The order of the low levels of LiHeH₂⁵⁺ (line, R = 2.5 bohr)

Two electrons move in the continuum around fixed nuclei: Li, H(1), H(2) and He lie on a line in that order, with spacing R, where R = 2.5. In atomic units Ĥ = h₁ + h₂ + 1/r₁₂, with h = −∇²/2 − 3/r_Li − 1/r_H(1) − 1/r_H(2) − 2/r_He. Energies omit the nuclear repulsion, 1/2.5 + 2/2.5 + 3/2.5 + 2/5 + 3/5 + 6/7.5 = 4.2. The point group is C∞v, of whose rotations about the z axis only multiples of 45° are used to sort the states. Levels are numbered 1¹Σ⁺, 2¹Σ⁺, … in each sector. How much of their order can be proved?

Bounds are rounded outwards (lower ones down, upper ones up). Gaps come from the printed numbers.

The states of h below −0.97 are counted by the eigenvalues above 1 of its Birman–Schwinger kernel. Expanding that in 2024 Sturmians, with a bound on the rest, shows that eigenvalue number 29 is at most 0.985, so there are only 28: 12×σ + 6×π + 2×δ. Gaussian orbitals |i⟩ approximate those, and 5×σ + π more allow for correlation. Bounds on their residuals prove h ≥ Σ eᵢ|i⟩⟨i| − 0.97(1 − P), where P projects on all 35. These are the main ones used below, with their radius about the centre of charge, their mean inverse distance from each kind of centre (which shows where they sit) and their e:

orbital | √⟨r²⟩ | ⟨1/r_Li⟩ | ⟨1/r_H(1)⟩ | ⟨1/r_H(2)⟩ | ⟨1/r_He⟩ | e
1σ | 3.25 | 3.01 | 0.40 | 0.20 | 0.13 | −5.384
2σ | 4.28 | 0.14 | 0.20 | 0.42 | 1.97 | −3.016
3σ | 1.82 | 0.50 | 1.04 | 0.41 | 0.20 | −2.519
4σ | 2.38 | 0.30 | 0.44 | 1.03 | 0.41 | −2.200
1π | 3.3 | 0.74 | 0.41 | 0.21 | 0.14 | −1.980
6σ | 2.7 | 0.58 | 0.70 | 0.44 | 0.27 | −1.783
2π | 3.1 | 0.27 | 0.39 | 0.43 | 0.30 | −1.595
3π | 3.8 | 0.27 | 0.34 | 0.35 | 0.39 | −1.444

Without repulsion a configuration has its bare energy, the sum of its e. A state with an electron outside P is only known to lie above −5.384 − 0.97 = −6.354, a ceiling on every bound from these orbitals. Bazley's projection restores part of the repulsion: by Cauchy–Schwarz, 1/r₁₂ is at least the operator that is (Q r₁₂ Q)⁻¹ on a set Q of configurations and 0 elsewhere, so that replacement lowers every level. Here Q holds all 1225 products, and the true Ĥ in the same space gives upper bounds (51 s). Each gap is relative to the level's distance below the one-electron ion at −5.368.

level | leading configuration (uncertified) | its bare energy | lower | upper | gap
1¹Σ⁺ | (1σ)² 96% | −5.384 − 5.384 = −10.768 | −9.197 | −9.005 | 5.3%
2¹Σ⁺ | 1σ 2σ over 99% | −5.384 − 3.016 = −8.400 | −8.265 | −8.245 | 0.70%
1³Σ⁺ | 1σ 2σ over 99% | −5.384 − 3.016 = −8.400 | −8.265 | −8.245 | 0.70%
2³Σ⁺ | 1σ 3σ 77% | −5.384 − 2.519 = −7.903 | −7.518 | −7.493 | 1.2%
3¹Σ⁺ | 1σ 3σ 71% | −5.384 − 2.519 = −7.903 | −7.511 | −7.483 | 1.3%
3³Σ⁺ | 1σ 4σ 73% | −5.384 − 2.200 = −7.584 | −7.296 | −7.267 | 1.5%
4¹Σ⁺ | 1σ 4σ 65% | −5.384 − 2.200 = −7.584 | −7.282 | −7.248 | 1.8%
1³Π | 1σ 2π 52% | −5.384 − 1.595 = −6.979 | −6.820 | −6.796 | 1.7%
1¹Π | 1σ 2π 67% | −5.384 − 1.595 = −6.979 | −6.810 | −6.786 | 1.7%
2³Π | 1σ 1π 37% | −5.384 − 1.980 = −7.364 | −6.740 | −6.716 | 1.8%
4³Σ⁺ | 1σ 6σ 61% | −5.384 − 1.783 = −7.167 | −6.730 | −6.701 | 2.2%
2¹Π | 1σ 3π 44% | −5.384 − 1.444 = −6.828 | −6.726 | −6.696 | 2.3%
5¹Σ⁺ | 1σ 6σ 56% | −5.384 − 1.783 = −7.167 | −6.688 | −6.644 | 3.4%

The same calculation puts every other level at −6.635 or above, so exactly 5·1 + 2·2 + 4·3 + 2·6 = 33 states lie lower, counting each level's spin and spatial degeneracy. The proved order is 1¹Σ⁺ < {2¹Σ⁺, 1³Σ⁺} < {2³Σ⁺, 3¹Σ⁺} < {3³Σ⁺, 4¹Σ⁺} < {1³Π, 1¹Π} < {2³Π, 4³Σ⁺, 2¹Π} < 5¹Σ⁺, with overlapping enclosures in braces. Repulsion puts 1¹Π below 5¹Σ⁺, although 1σ 2π starts 0.188 above 1σ 6σ.

Separate Temple–Lehmann bounds with correlated Gaussians, listed only where they beat Bazley's and at least halve the gap, narrow 1¹Σ⁺ to [−9.0195413, −9.0195094], 2¹Σ⁺ to [−8.24628, −8.24558], 1³Σ⁺ to [−8.2456194, −8.2456034], 3¹Σ⁺ to [−7.48586, −7.48490] and 4¹Σ⁺ to [−7.2529, −7.2507]. That sharpens the order to 1¹Σ⁺ < {2¹Σ⁺, 1³Σ⁺} < 2³Σ⁺ < 3¹Σ⁺ < 3³Σ⁺ < 4¹Σ⁺ < {1³Π, 1¹Π} < {2³Π, 4³Σ⁺, 2¹Π} < 5¹Σ⁺.

Where one configuration makes up at least half of both a triplet and a singlet of the same symmetry, the best of these enclosures test Hund's rule. The means are those of the pure configuration in each spin:

configuration | levels | ⟨r₁₂⟩ | ⟨1/r₁₂⟩ | singlet − triplet | lower level
1σ 2σ | 1³Σ⁺, 2¹Σ⁺ | 7.44, 7.44 | 0.136, 0.136 | [−0.0006766, 0.0000394] | undecided
1σ 3σ | 2³Σ⁺, 3¹Σ⁺ | 2.59, 2.57 | 0.461, 0.503 | [0.00714, 0.03310] | triplet
1σ 4σ | 3³Σ⁺, 4¹Σ⁺ | 4.64, 4.62 | 0.277, 0.299 | [0.0141, 0.0453] | triplet
1σ 2π | 1³Π, 1¹Π | 4.74, 4.73 | 0.264, 0.275 | [−0.014, 0.034] | undecided
1σ 6σ | 4³Σ⁺, 5¹Σ⁺ | 2.96, 2.91 | 0.507, 0.590 | [0.013, 0.086] | triplet